Frustration among nine commuting Pauli strings on four qubits

Each site has a spin ½ with Pauli matrices X, Y, Z, and a string is a product of these. Using the relations among its commuting terms, find the lowest eigenvalue E₀ of
  (a) H = 5Y₁X₂ − 2X₃Z₄ + 4Z₁Y₂X₃ − 3X₁Z₂Z₄ − 2Y₁Z₃Y₄ − 4X₂Y₃X₄ − 2X₂Z₃Y₄ − 5X₁Y₂Y₃Y₄ − 5Z₁Z₂Y₃Y₄
  (b) H = −5Y₁Y₂ + 3X₃X₄ − 2Z₁Z₂X₃ − 3X₁X₂X₄ − 2Y₁Z₃Y₄ − 4Y₁Y₃Z₄ − 5Y₂Y₃Z₄ + 5Y₂Z₃Y₄ − 5Y₁Y₂X₃X₄
  (c) H = −3X₁X₂ + 2Z₃X₄ − 3Z₁Y₂Z₃ + 4Y₁Z₂X₄ − 4X₁Y₃Z₄ + 4X₂X₃Y₄ − 3X₁X₂Z₃X₄ + 2Z₁Z₂Y₃Y₄ − 5Y₁Y₂X₃Z₄
  (d) H = −2X₁Y₂ − 2Z₃Z₄ + 2Z₁X₂Z₃ − 3Z₁X₂Z₄ − 3X₁X₃Y₄ − 4X₁Y₃X₄ + 4Y₂X₃Y₄ + 5Y₁X₂Y₃Y₄ − 4Z₁Z₂X₃X₄

(a) Give each string the sign that H favours: g₁ = −Y₁X₂, g₂ = X₃Z₄, g₃ = −Z₁Y₂X₃, g₄ = X₁Z₂Z₄, g₅ = Y₁Z₃Y₄, g₆ = X₂Y₃X₄, g₇ = X₂Z₃Y₄, g₈ = X₁Y₂Y₃Y₄, g₉ = Z₁Z₂Y₃Y₄. With the projectors uₖ = (1 − gₖ)/2,
  H = −32 + 10u₁ + 4u₂ + 8u₃ + 6u₄ + 4u₅ + 8u₆ + 4u₇ + 10u₈ + 10u₉.

Where a product is −1, at least one factor is −1. Among the frustrated products are
  g₁g₅g₇ = (−X₂Z₃Y₄)(X₂Z₃Y₄) = −1, so u₁ + u₅ + u₇ ≥ 1
  g₁g₈g₉ = (−Z₁Z₂Y₃Y₄)(Z₁Z₂Y₃Y₄) = −1, so u₁ + u₈ + u₉ ≥ 1
  g₄g₆g₈ = (−X₁Y₂Y₃Y₄)(X₁Y₂Y₃Y₄) = −1, so u₄ + u₆ + u₈ ≥ 1
  g₂g₃g₆g₉ = (−Z₁Y₂Z₄)(X₂Y₃X₄)(Z₁Z₂Y₃Y₄) = (−Z₁Z₂Y₃Y₄)(Z₁Z₂Y₃Y₄) = −1, so u₂ + u₃ + u₆ + u₉ ≥ 1
With weights 4, 6, 4 and 4 they add up to 10u₁ + 4u₂ + 4u₃ + 4u₄ + 4u₅ + 8u₆ + 4u₇ + 10u₈ + 10u₉ ≥ 18. No coefficient exceeds H's, so E₀ ≥ −32 + 18 = −14.

The strings g₁, g₂, g₃ and g₅ are independent, so some state has g₁ = g₃ = 1, g₂ = g₅ = −1. In it
  g₄ = −g₁g₂g₃ = 1
  g₆ = g₁g₂g₅ = 1
  g₇ = −g₁g₅ = 1
  g₈ = g₃g₅ = −1
  g₉ = −g₁g₃g₅ = 1
It pays for g₂, g₅ and g₈, and has energy −32 + 4 + 4 + 10 = −14. The bounds meet, so E₀ = −14.

(b) Let g₁ = Y₁Y₂, g₂ = −X₃X₄, g₃ = Z₁Z₂X₃, g₄ = X₁X₂X₄, g₅ = Y₁Z₃Y₄, g₆ = Y₁Y₃Z₄, g₇ = Y₂Y₃Z₄, g₈ = −Y₂Z₃Y₄, g₉ = Y₁Y₂X₃X₄. Then
  H = −34 + 10u₁ + 6u₂ + 4u₃ + 6u₄ + 4u₅ + 8u₆ + 10u₇ + 10u₈ + 10u₉.

Among the frustrated products are
  g₁g₂g₉ = (−Y₁Y₂X₃X₄)(Y₁Y₂X₃X₄) = −1, so u₁ + u₂ + u₉ ≥ 1
  g₁g₅g₈ = (Y₂Z₃Y₄)(−Y₂Z₃Y₄) = −1, so u₁ + u₅ + u₈ ≥ 1
  g₂g₅g₆ = (−Y₁Y₃Z₄)(Y₁Y₃Z₄) = −1, so u₂ + u₅ + u₆ ≥ 1
  g₆g₈g₉ = (−Y₁Y₂X₃X₄)(Y₁Y₂X₃X₄) = −1, so u₆ + u₈ + u₉ ≥ 1
With weights 3, 3, 1 and 7 they add up to 6u₁ + 4u₂ + 4u₅ + 8u₆ + 10u₈ + 10u₉ ≥ 14, so E₀ ≥ −34 + 14 = −20.

The strings g₁, g₂, g₃ and g₅ are independent, so some state has g₁ = g₂ = g₃ = 1, g₅ = −1. In it
  g₄ = g₁g₂g₃ = 1
  g₆ = −g₂g₅ = 1
  g₇ = −g₁g₂g₅ = 1
  g₈ = −g₁g₅ = 1
  g₉ = −g₁g₂ = −1
It pays for g₅ and g₉, and has energy −34 + 4 + 10 = −20. The bounds meet, so E₀ = −20.

(c) Let g₁ = X₁X₂, g₂ = −Z₃X₄, g₃ = Z₁Y₂Z₃, g₄ = −Y₁Z₂X₄, g₅ = X₁Y₃Z₄, g₆ = −X₂X₃Y₄, g₇ = X₁X₂Z₃X₄, g₈ = −Z₁Z₂Y₃Y₄, g₉ = Y₁Y₂X₃Z₄. Then
  H = −30 + 6u₁ + 4u₂ + 6u₃ + 8u₄ + 8u₅ + 8u₆ + 6u₇ + 4u₈ + 10u₉.

Among the frustrated products are
  g₁g₂g₇ = (−X₁X₂Z₃X₄)(X₁X₂Z₃X₄) = −1, so u₁ + u₂ + u₇ ≥ 1
  g₄g₆g₉ = (−Y₁Y₂X₃Z₄)(Y₁Y₂X₃Z₄) = −1, so u₄ + u₆ + u₉ ≥ 1
With weights 4 and 8 they add up to 4u₁ + 4u₂ + 8u₄ + 8u₆ + 4u₇ + 8u₉ ≥ 12, so E₀ ≥ −30 + 12 = −18.

The strings g₁, g₂, g₃ and g₅ are independent, so some state has g₁ = g₃ = g₅ = 1, g₂ = −1. In it
  g₄ = g₁g₂g₃ = −1
  g₆ = −g₁g₂g₅ = 1
  g₇ = −g₁g₂ = 1
  g₈ = −g₁g₂g₃g₅ = 1
  g₉ = g₃g₅ = 1
It pays for g₂ and g₄, and has energy −30 + 4 + 8 = −18. The bounds meet, so E₀ = −18.

(d) Let g₁ = X₁Y₂, g₂ = Z₃Z₄, g₃ = −Z₁X₂Z₃, g₄ = Z₁X₂Z₄, g₅ = X₁X₃Y₄, g₆ = X₁Y₃X₄, g₇ = −Y₂X₃Y₄, g₈ = −Y₁X₂Y₃Y₄, g₉ = Z₁Z₂X₃X₄. Then
  H = −29 + 4u₁ + 4u₂ + 4u₃ + 6u₄ + 6u₅ + 8u₆ + 8u₇ + 10u₈ + 8u₉.

Among the frustrated products are
  g₁g₅g₇ = (Y₂X₃Y₄)(−Y₂X₃Y₄) = −1, so u₁ + u₅ + u₇ ≥ 1
  g₃g₅g₈ = (Y₁X₂Y₃Y₄)(−Y₁X₂Y₃Y₄) = −1, so u₃ + u₅ + u₈ ≥ 1
  g₄g₇g₉ = (−Z₁Z₂X₃X₄)(Z₁Z₂X₃X₄) = −1, so u₄ + u₇ + u₉ ≥ 1
With weights 2, 4 and 6 they add up to 2u₁ + 4u₃ + 6u₄ + 6u₅ + 8u₇ + 4u₈ + 6u₉ ≥ 12, so E₀ ≥ −29 + 12 = −17.

The strings g₁, g₂, g₃ and g₅ are independent, so some state has g₁ = g₂ = g₅ = 1, g₃ = −1. In it
  g₄ = −g₂g₃ = 1
  g₆ = g₂g₅ = 1
  g₇ = −g₁g₅ = −1
  g₈ = −g₃g₅ = 1
  g₉ = −g₁g₂g₃g₅ = 1
It pays for g₃ and g₇, and has energy −29 + 4 + 8 = −17. The bounds meet, so E₀ = −17.